The lowest band of a two-dimensional electron in a reversing magnetic field

H = −∂²/∂x² + (−i∂/∂y − A(x))² acts in the continuum plane. The field B = A′ is −1 for x < 0 and 1 for x > 0, and A(0) = 0. Enclose E, the bottom of the spectrum.

Bounds are rounded outwards (lower ones down, upper ones up), and the least values of G and the parabolas' minima are rounded down. Gaps come from the printed numbers.

Here A = −x and x in turn. For ψ = e^(iky)f(x), the potential for f is (A − k)², with lowest level E(k). The commutator of the two velocities gives H ≥ B ≥ −1. Dropping the field altogether gives 0.

From above, take f = 25 − 4x² on −2.5 < x < 2.5, and 0 elsewhere.
x | ∫f² | ∫f′² | ∫Af² | ∫A²f²
−2.5 to 0 | 2500/3 | 1000/3 | 15625/24 | 15625/21
0 to 2.5 | 2500/3 | 1000/3 | 15625/24 | 15625/21
The best k is ⟨A⟩ ≈ 0.7813, with energy 0.4000 + 0.8929 − 0.6104, so E ≤ 0.683.

At k = 0.8, for any continuous F, expanding ∫(f′ + Ff)² ≥ 0 bounds E(k) by the least of G = F′ − F² + (A − 0.8)².
x | F | G | least
below −1.5 | 0.45 + 0.9x | 1.3375 + 0.79x + 0.19x² | 0.516
−1.5 to −1.25 | 0.36 + 0.84x | 1.3504 + 0.9952x + 0.2944x² | 0.520
−1.25 to −1 | 0.31 + 0.8x | 1.3439 + 1.104x + 0.36x² | 0.526
−1 to −0.75 | 0.23 + 0.72x | 1.3071 + 1.2688x + 0.4816x² | 0.519
−0.75 to −0.5 | 0.14 + 0.6x | 1.2204 + 1.432x + 0.64x² | 0.506
−0.5 to −0.25 | 0.06 + 0.44x | 1.0764 + 1.5472x + 0.8064x² | 0.504
−0.25 to 0 | 0.2x | 0.84 + 1.6x + 0.96x² | 0.500
0 to 0.25 | 0.2x | 0.84 − 1.6x + 0.96x² | 0.500
0.25 to 0.5 | −0.06 + 0.44x | 1.0764 − 1.5472x + 0.8064x² | 0.504
0.5 to 0.75 | −0.14 + 0.6x | 1.2204 − 1.432x + 0.64x² | 0.506
0.75 to 1 | −0.23 + 0.72x | 1.3071 − 1.2688x + 0.4816x² | 0.519
1 to 1.25 | −0.27 + 0.76x | 1.3271 − 1.1896x + 0.4224x² | 0.500
1.25 to 1.5 | −0.32 + 0.8x | 1.3376 − 1.088x + 0.36x² | 0.515
above 1.5 | −0.47 + 0.9x | 1.3191 − 0.754x + 0.19x² | 0.571
So E(0.8) ≥ 0.500, against an uncertified estimate of 0.591.

Outside −2.5 ≤ k ≤ 2.5, |A − k| ≥ 2.5 at x = 0. Any zero of A − k then has 2.5 magnetic lengths of uniform field on each side. Cut out with Neumann ends, that oscillator starts above 0.98|B|, and the potential is higher everywhere else, so E(k) ≥ 0.98. In between, E(k) − k² is a minimum of functions linear in k, so it's concave and lies above its chords. Fine step potentials bound E(k) at each node:
k | E(k) ≥ | parabola below E back to the last node (rounded) | its minimum
−2.5 | 9.465 | – | –
0.3 | 0.734 | k² − 0.9182k + 0.9195 | 0.734 at 0.3
0.7 | 0.592 | k² − 1.3550k + 1.0505 | 0.591 at 0.68
0.81 | 0.591 | k² − 1.5191k + 1.1654 | 0.588 at 0.76
1 | 0.618 | k² − 1.6679k + 1.2859 | 0.590 at 0.83
1.6 | 0.840 | k² − 2.2300k + 1.8480 | 0.604 at 1.12
2.5 | 0.993 | k² − 3.9300k + 4.5680 | 0.706 at 1.97
The weakest stretch, 0.7 to 0.81, gives E ≥ 0.588.

Finite elements at k = 0.768 give E ≤ 0.59014. Adding nodes where the bound is weakest, with each E(k) bounded to five places:
nodes | weakest k | lower | gap/max abs(B) | seconds
2 | 0.85 | −1.8 | 2.4 | 0.9
4 | 0.51 | 0.38 | 0.21 | 2
7 | 0.76 | 0.5888 | 0.0013 | 3
9 | 0.77 | 0.59003 | 1.1e-4 | 3
With 9 nodes, the parabolas stay above the unrounded upper bound outside [0.7, 0.78], so any minimizing k lies there.

At k = 0.768, ⟨x⟩ ≈ 0.00, ⟨(A − k)²⟩ ≈ 0.295 and E″ ≈ 1.2, and the regions hold 0.5000 and 0.5000 of the state (uncertified). The band dips at least 0.409 below the bulk Landau level 1.